Exactly solvable pieces for the spin-1/2 Heisenberg model on a bond-depleted kagome lattice, J = (1, 1/3, 1/3, 1/3)

Spins 1/2 sit on an infinite kagome lattice with 1/3 of its bonds removed. Its 2D cell has six sites (A, B1, B2, C1, C2, D), and C1(−1,0) is C1 shifted by (−1,0) cells. Each cell's eight bonds form four symmetry classes:
class 1, J₁ = 1: A–C1, A–C2 (making three-site paths)
class 2, J₂ = 1/3: B1–C1(−1,0), B2–C2 (making dimers)
class 3, J₃ = 1/3: B1–D, B2–D(0,−1) (making three-site paths)
class 4, J₄ = 1/3: A–B1, A–B2(1,0) (making three-site paths)
H = Σ J Sᵢ·Sⱼ counts each bond once, with ħ = 1. Bound the ground-state energy per site, e.

Decimal bounds are rounded outwards (lower ones down, upper ones up). Gaps and percentages come from the printed numbers.

Let cₖ be the mean of ⟨S·S⟩ over class k. The classes have 1/3, 1/3, 1/3 and 1/3 bonds per site, so e = (1/3)c₁ + (1/9)c₂ + (1/9)c₃ + (1/9)c₄. An operator inequality on a small piece, averaged over its symmetry copies, constrains c₁, c₂, c₃ and c₄ in any state. Minimizing e under such constraints gives a lower bound. A piece's sites are numbered as listed, and a sum of spins shares its letter with its quantum number.

Single bonds allow −3/4 ≤ c₁, c₂, c₃, c₄ ≤ 1/4, so e ≥ −1/2, with the optimum c = (−3/4, −3/4, −3/4, −3/4).

Stars.
(a) On the two-arm star {A, C1, C2}, K = S₂+S₃ and T = S₁+K give S₁·K = (1/2)T(T+1) − (1/2)K(K+1) − 3/8, with minimum −1 at (K, T) = (1, 1/2) (next 0 at (0, 1/2), then 1/2 at (1, 3/2)). Its two bonds of class 1 give 2c₁ ≥ −1, which the last optimum's −3/2 violates.
(b) The two-arm star {B1, D, C1(−1,0)} has the levels of (a). Its bonds 1–3 (class 2) and 1–2 (class 3) give c₂ + c₃ ≥ −1, which the last optimum's −3/2 violates.
(c) On the three-arm star {A, B1, C1, C2}, K = S₂+S₃+S₄ and T = S₁+K give S₁·K = (1/2)T(T+1) − (1/2)K(K+1) − 3/8, with minimum −5/4 at (K, T) = (3/2, 1) (next −3/4 at (1/2, 0), then 1/4 at (1/2, 1)). Its bonds 1–3, 1–4 (class 1) and 1–2 (class 4) give 2c₁ + c₄ ≥ −5/4, which the last optimum's −9/4 violates.
By (a), (b) and (c), e = (1/18)(2c₁) + (1/9)(c₂ + c₃) + (1/9)(2c₁ + c₄) ≥ −1/18 − 1/9 − 5/36 = −11/36, now at c = (−1/2, −1/2, −1/2, −1/4).

Trial states give upper bounds.
Put B1, C1 and C2 down and A, B2 and D up, reversing with each step along the first or second axis. Then 2 of 2, 2 of 2, 2 of 2 and 2 of 2 bonds are antiparallel, so c = (−1/4, −1/4, −1/4, −1/4) and e ≤ −1/6 < −0.1666.
On each antiparallel bond of class 1 or 3, with i up and j down, now apply exp(−2iθ SˣᵢSʸⱼ), and write s = sin θ, u = cos θ. These gates commute, and a partner of spin S shortens a site's mean spin by u^(2S). Summing 2S over a site's partners gives m = 2 (A, D) and 1 (B1, B2, C1, C2). With g = uᵐ⁻¹, a gated bond's ⟨S·S⟩ is multiplied by gᵢgⱼ + s(gᵢ + gⱼ), and any other's by u^(2S) for each partner that its ends don't share:
  c₁ = −(1/4)u − (1/4)s − (1/4)su
  c₂ = −(1/4)u²
  c₃ = −(1/4)u − (1/4)s − (1/4)su
  c₄ = −(1/4)u³
At s = 0.59, c ≈ (−0.4684, −0.1630, −0.4684, −0.1316) and e ≤ −0.2409.
Or isolate the two-arm star {A, C1, C2} and the two-arm star {D, B1, B2(0,1)}, repeated in every cell. Rotation-averaged ground states make all other bonds vanish. On {A, C1, C2}, the levels are those of (a). On {D, B1, B2(0,1)}, K = S₂+S₃ and T = S₁+K give (1/3)S₁·K = (1/6)T(T+1) − (1/6)K(K+1) − 1/8, with minimum −1/3 at (K, T) = (1, 1/2). So e ≤ (−1 − 1/3)/6 = −2/9 < −0.2222.

Each row keeps the pieces above it, except in the last column. Gaps run from the exact fractions above to the −0.2409 of the gated state, relative to its magnitude.
pieces added | inequalities kept for these pieces (the strongest for each left side) | e ≥ | gap | e ≥ from these and single bonds
single bonds | 8 | −0.5000 | 108% | −0.5000
stars | 11 | −0.3056 | 27% | −0.3056
Of the inequalities kept in all rows together, eight aren't printed above, as no bound in the table needs them.

So −0.3056 ≤ e ≤ −0.2409. The gated state leaves slack 0.0632 in (a), 0.3686 in (b) and 0.1816 in (c). Multiplied by 1/18, 1/9 and 1/9, that is 5%, 63% and 31% of the gap of 0.0647 (99% in all, owing to rounding). With e ≤ −0.2409, the inequalities above force −0.500 ≤ c₁ ≤ −0.139.

Varying J₄ alone also uses:
  c₁ + 2c₄ ≥ −5/4, from equal weights on the three-arm star {A, B1, C1, B2(1,0)}
  c₂ + c₃ + c₄ ≥ −5/4, from equal weights on the three-arm star {B1, A, D, C1(−1,0)}
  2c₁ + 2c₄ ≥ −3/2, from equal weights on the four-arm star {A, B1, C1, C2, B2(1,0)}
The bound is then a broken line:
J₄ | optimal c | e ≥
0 to 4/3 | (−1/2, −1/2, −1/2, −1/4) | −5/18 − (1/12)J₄
4/3 to 2 | (−1/4, −1/2, −1/4, −1/2) | −1/6 − (1/6)J₄